Choosing moments to bound the energy of an eight-site piece of the square lattice in the Hubbard model

The sites, with one orbital each, lie on a square grid:

 1   2   3   4   5
 6   7       8

The eight nearest-neighbour bonds are 1–2–3–4–5, 6–7, 1–6, 2–7 and 4–8. The Hamiltonian is H = −Σ tᵢⱼhᵢⱼ + U Σ nᵢ↑nᵢ↓, where hᵢⱼ = Σσ (c†ᵢσ cⱼσ + h.c.) hops along a bond. The hopping tᵢⱼ is 0.3 on 3–4, and 1 on the other bonds, with U = 6.

E₀ is the lowest energy of this finite lattice model with four electrons. Which of nine families of constraints raise a lower bound on it most cheaply?

Bounds are rounded outwards (lower ones down, upper ones up), and in the table of candidates, shares between 1.5% and 2% are rounded down. Unless stated otherwise, gaps and percentages come from the printed numbers.

The one-electron levels are ±2.141, ±1.445, ±0.646 and 0 (twice), so four free electrons close a shell below a gap of 0.799, at a total of −7.17. With the interaction, the best determinant found, which breaks spin symmetry with |n↑ − n↓| up to 0.73, gives E₀ ≤ −4.62132, and a Lanczos vector of spin 0 over 784 determinants gives E₀ ≤ −5.57438. Their difference, 0.95306, serves as the correlation energy.

A ground state makes the matrix ⟨A†B⟩ positive semidefinite for A, B in any list of operators, and has ⟨A†(Σnᵢ − 4)⟩ = 0, so the least ⟨H⟩ under these conditions is a lower bound. The first list has 1, cᵢσ, nᵢ, nᵢ↑nᵢ↓, cᵢ↑cᵢ↓, the spins Sᵢ and their adjoints. Averaging over spin rotations and the four permutations of the sites that preserve H leaves 129 unknown moments, and the bound is −7.17211, which up to rounding is no better than dropping the interaction. No state has the optimal moments found. They make site 4 empty, single and double with probabilities p₀ = 0.012, p₁ = 0.988 and p₂ = 0.000, for which Cauchy–Schwarz limits √(⟨h₃₄⟩² + ⟨h₄₅⟩² + ⟨h₄₈⟩²) to √(8p₁)(√p₀ + √p₂) = 0.31, yet they have √(0.470² + 1.363² + 1.363²) = 1.98.

At site 2 the equations of motion are
  [c₂↑, H] = −c₁↑ − c₃↑ − c₇↑ + 6n₂↓c₂↑,
  [n₂↓c₂↑, H] = 6n₂↓c₂↑ − (n₂↓c₁↑ − S⁻₂c₁↓ + c†₁↓c₂↑c₂↓) − (n₂↓c₃↑ − S⁻₂c₃↓ + c†₃↓c₂↑c₂↓) − (n₂↓c₇↑ − S⁻₂c₇↓ + c†₇↓c₂↑c₂↓).
They suggest some of these nine candidates, each taken together with adjoints, spin-rotated images and i ↔ j:
- Hubbard operators: nᵢ↓cᵢ↑ on the 8 sites
- bond hops: c†ᵢσ cⱼσ′ on the 8 bonds
- spin-dressed electrons: Sᶻᵢcⱼ↑ + S⁻ᵢcⱼ↓ on the 8 bonds
- charge-dressed electrons: nᵢcⱼ↑ on the 8 bonds
- exchange operators: Sᵢ·Sⱼ on the 8 bonds
- spin-dressed Hubbard operators: Sᶻᵢ(nⱼ↓ − ½)cⱼ↑ + S⁻ᵢ(nⱼ↑ − ½)cⱼ↓ on the 8 bonds
- distant spin dressings: Sᶻᵢcₖ↑ + S⁻ᵢcₖ↓ on the 8 pairs i, k two bonds apart
- distant hops: c†ᵢσ cₖσ′ on the 8 pairs i, k two bonds apart
- four-site density matrices: ρ ⪰ 0 on the 9 connected sets of four

Each round tries every candidate left. The table gives the share of the remaining gap that it closes, and in brackets the moments that it adds. Of those that close at least 2% and a third of the round's largest share, the best per added moment is kept. A row ends when its family is kept, and too large means over 3500 moments. We stop after six rounds. Figures for sets whose bounds aren't printed use unrounded values.

candidate | round 1 | round 2 | round 3 | round 4 | round 5 | round 6
Hubbard operators | 59% (49)
bond hops | 67% (127) | 48% (117) | 17% (99) | 0.2% (99) | 6% (82) | 10% (64)
spin-dressed electrons | 0% (110) | 75% (141)
charge-dressed electrons | 9% (110) | 65% (141) | 52% (200) | 27% (267) | 45% (316)
exchange operators | 0% (60) | 0% (60) | <0.1% (60) | 0% (53) | 0.4% (31) | 0.3% (31)
spin-dressed Hubbard operators | 0% (132) | 61% (141) | 59% (175)
distant spin dressings | 0% (109) | 25% (133) | 44% (201) | 51% (279)
distant hops | 0% (134) | 0.3% (124) | 5% (104) | 0% (104) | 1.7% (90) | 1% (77)
four-site density matrices | too large | too large | too large | too large | too large | too large

round | added | moments | largest block | seconds for the kept set | E₀ ≥ | gap/correlation energy
1 | Hubbard operators | 178 | 12 | 0.04 | −6.22358 | 68%
2 | spin-dressed electrons | 319 | 22 | 0.08 | −5.73387 | 17%
3 | spin-dressed Hubbard operators | 494 | 32 | 0.2 | −5.63914 | 6.8%
4 | distant spin dressings | 773 | 42 | 0.4 | −5.60640 | 3.4%
5 | charge-dressed electrons | 1089 | 52 | 0.7 | −5.59213 | 1.9%
6 | bond hops | 1153 | 52 | 1.2 | −5.59036 | 1.7%

The spin-dressed electrons work together with the Hubbard operators: they raise the bound by under 0.001 in round 1, but by 0.48971 in round 2. Once the spin-dressed electrons are in, the gain from charge-dressed electrons falls from 0.421 to 0.083. Leaving one family out of the final set multiplies its gap by 13 (Hubbard operators), 4.6 (spin-dressed electrons), 1.63 (spin-dressed Hubbard operators), 3.0 (distant spin dressings), 1.89 (charge-dressed electrons) and 1.11 (bond hops).

Here are some uncertified moments of the optima found, beside the symmetry-averaged trial state's. Spin correlations are left out where the energy needn't fix them yet.

moment | round 1 | round 2 | round 6 | trial state
⟨n₁⟩ | 0.414 | 0.464 | 0.453 | 0.450
⟨n₂⟩ | 0.642 | 0.571 | 0.542 | 0.538
⟨n₃⟩ | 0.520 | 0.411 | 0.343 | 0.316
⟨n₄⟩ | 0.658 | 0.602 | 0.640 | 0.649
⟨n₅⟩ | 0.399 | 0.482 | 0.549 | 0.569
⟨n₆⟩ | 0.554 | 0.525 | 0.470 | 0.459
⟨n₁↑n₁↓⟩ | 0.005 | 0.009 | 0.010 | 0.010
⟨n₂↑n₂↓⟩ | 0.013 | 0.020 | 0.020 | 0.019
⟨n₃↑n₃↓⟩ | 0.003 | 0.003 | 0.002 | 0.002
⟨n₄↑n₄↓⟩ | 0.0004 | 0.024 | 0.034 | 0.035
⟨n₅↑n₅↓⟩ | 0.0005 | 0.004 | 0.007 | 0.008
⟨n₆↑n₆↓⟩ | 0.007 | 0.010 | 0.010 | 0.010
⟨h₁₂⟩ | 0.761 | 0.813 | 0.843 | 0.847
⟨h₁₆⟩ | 0.889 | 0.866 | 0.830 | 0.826
⟨h₂₃⟩ | 0.990 | 0.768 | 0.653 | 0.623
⟨h₃₄⟩ | 0.317 | 0.517 | 0.590 | 0.568
⟨h₄₅⟩ | 1.019 | 0.972 | 1.007 | 1.026
⟨S₁·S₂⟩ | – | −0.094 | −0.099 | −0.100
⟨S₁·S₆⟩ | – | −0.077 | −0.079 | −0.078
⟨S₂·S₃⟩ | – | −0.043 | −0.034 | −0.031
⟨S₃·S₄⟩ | – | −0.094 | −0.067 | −0.059
⟨S₄·S₅⟩ | – | −0.109 | −0.169 | −0.180

With the multipliers checked in interval arithmetic, the families kept give −5.59036 ≤ E₀ ≤ −5.57438. For other values of U, here is the bracket with the first list and Hubbard operators, and the share of it that one more family closes. Families that would need 1800 moments or more in the original model are left out.

U | −8 | −2 | 1 | 2 | 4 | 8 | 16
E₀ ≤ | −17.819 | −8.777 | −6.665 | −6.300 | −5.839 | −5.407 | −5.102
E₀ ≥ | −18.113 | −8.914 | −6.721 | −6.496 | −6.314 | −6.171 | −6.083
bond hops | 0.1% | 20% | 49% | 50% | 50% | 48% | 47%
spin-dressed electrons | 45% | 70% | 82% | 81% | 77% | 75% | 73%
charge-dressed electrons | 72% | 81% | 79% | 75% | 68% | 63% | 61%
exchange operators | 0% | 0% | 0% | 0% | 0% | 0% | 0%
spin-dressed Hubbard operators | 12% | 14% | 51% | 57% | 61% | 62% | 64%
distant spin dressings | 14% | 21% | 49% | 43% | 31% | 23% | 19%
distant hops | 0% | 0% | 0% | 0.3% | 0.3% | 0.3% | 0.2%